Free energy of the spin-½ Heisenberg antiferromagnet in a field on the quartz net with two types of bond at T = 3

The infinite quartz net has sites A, B and C in each cell (x,y,z). With a bare letter meaning cell 0, the bonds of type 1 are the translates of A–B(−1,0,0), A–C(−1,0,−1) and B–C; those of type 2 are the translates of A–B, A–C(0,−1,−1) and B–C(0,−1,0). Each site has Pauli matrices σ = (X, Y, Z), and H is the sum of σᵢ·σⱼ over bonds of type 1, (1/2) σᵢ·σⱼ over bonds of type 2 and −4 Zᵢ over sites. Bound f = −T ln tr e^(−H/T) per site.

Bounds are rounded outwards (lower ones down, upper ones up). Gaps and their scale Δ come from the printed numbers, and Δ is rounded up.

Cover the lattice with copies of a tile of N sites. The product of their Gibbs states gives Nf ≤ −T ln tr e^(−H_tile/T) + ⟨cut bonds⟩ (Gibbs–Bogoliubov).

The tile 1 = B, 2 = C, 3 = A(1,0,0) has these levels, with Sᶻ = ΣZᵢ/2.
total spin 1/2: −4, 0
total spin 3/2: 2
These are without the field, which adds −8 Sᶻ.
The trace is e^(10/3) + e^(8/3) + e^(4/3) + e^(2/3) + 1 + … ≈ 49.573, and the cut bonds add 1.2840, so f ≤ −3.4754.

The tile 1 = B(0,0,−1), 2 = C(0,0,−1), 3 = B, 4 = C, 5 = A(1,0,0), 6 = A(1,0,1), repeated by (1,0,0), (0,1,0) and (0,0,2), has these levels.
total spin 0: the characteristic polynomial has the factor E⁴ + 12E³ + 6E² − 148E − 63, and the levels are −9.974, −4.741, −3, −0.424, 3.140
total spin 1: −8.008, −5.686, −4.057, −3.491, −1.941, 0.172, 1.529, 2.627, 3.855
total spin 2: 1 − 2√3, −1, 1, 3, 1 + 2√3
total spin 3: 5
These are without the field, which adds −8 Sᶻ.
With them unrounded, the trace is e^(19/3) + e^(6.15) + e^(17/3) + e^(5.34) + e^(5) + … ≈ 2250, and the cut bonds add 1.831, so f ≤ −3.5541.

These are the bounds from the tiles found to keep the most squared coupling, with times that leave out that search.
N | bonds kept | f ≤ | time
3 | 2 of 6 | −3.4754 | 0.02 s
6 | 5 of 12 | −3.5541 | 0.03 s
9 | 8 of 18 | −3.5809 | 0.09 s
12 | 11 of 24 | −3.5944 | 3 s

Now order the sites by z, then y, then x, then letter. Give each a shield, a few earlier sites, and let h be its bonds to earlier sites plus its field. By strong subadditivity, f is at least the mean over sites of ⟨h⟩ − T[S(site and shield) − S(shield)]. Each term alone is at least −T ln λmax(R), where R is e^(−h/T) traced over the site.
A has the earlier neighbours B(−1,0,0), C(−1,0,−1), C(0,−1,−1), and R has eigenvalues 2.874, 3.241, 3.575, 4.827, 5.203, 6.267, 8.080, 10.69. Its shield then grows by C(0,−1,0), C(0,0,−1).
B has the earlier neighbours A, C(0,−1,0), and R has eigenvalues 3.193, 4.057, 4.389, 5.755. Its shield then grows by C(0,0,−1), C(1,−1,−1), C(1,−1,0).
C has the earlier neighbour B, and R has eigenvalues 3.343, 6.075. Its shield then grows by C(1,−1,0), C(0,1,−1), C(−1,1,−1), C(1,0,−1).
So −ln(10.69 × 5.755 × 6.075) gives f ≥ −5.93. The Markov entropy decomposition instead minimizes that mean over density matrices that agree wherever their images under H's symmetries overlap, with shields grown to k sites. Its gap to the best tiling's f ≤ −3.5944 is given relative to Δ = 1.69, the most that the best lower bound lets f lie below −T ln 2.
k | unknown averages | f ≥ | gap/Δ | time
1 | 42 | −3.8748 | 17% | 0.2 s
2 | 48 | −3.8482 | 15% | 0.3 s
3 | 100 | −3.8059 | 13% | 0.3 s
4 | 407 | −3.7694 | 10% | 1 s
5 | 1562 | −3.7611 | 9.9% | 13 s

These are some uncertified averages in the density matrices that attain those bounds.
average | k = 1 | k = 2 | k = 5
⟨XX⟩ on A, B(−1,0,0) | −0.320 | −0.318 | −0.262
⟨ZZ⟩ on A, B(−1,0,0) | 0.040 | 0.048 | 0.078
⟨XX⟩ on A, B | −0.229 | −0.187 | −0.143
⟨ZZ⟩ on A, B | 0.106 | 0.121 | 0.159
⟨Z⟩ on A | 0.473 | 0.479 | 0.497
⟨ZZ⟩ on B(−1,0,0), C(−1,0,−1) | 0.269 | 0.256 | 0.263
⟨ZZ⟩ on B(−1,0,0), C(0,−1,−1) | 0.305 | 0.314 | 0.262
⟨ZZ⟩ on C(−1,0,−1), C(0,−1,−1) | 0.305 | 0.239 | 0.258
⟨ZZ⟩ on A, C(0,−1,0) | 0.252 | 0.313 | 0.260

For comparison, the high-temperature series −T ln 2 − (79/8)T⁻¹ + (183/8)T⁻² − (1601/192)T⁻³ is no bound. It is set beside the bounds on f here.
T | k = 3 ≥ | tiles ≤ | series
12 | −9.011 | −8.951 | −8.987
6 | −5.318 | −5.202 | −5.208
3 | −3.806 | −3.594 | −3.138
3/2 | −3.335 | −2.968 | 0.073
3/4 | −3.288 | −2.728 | 7.215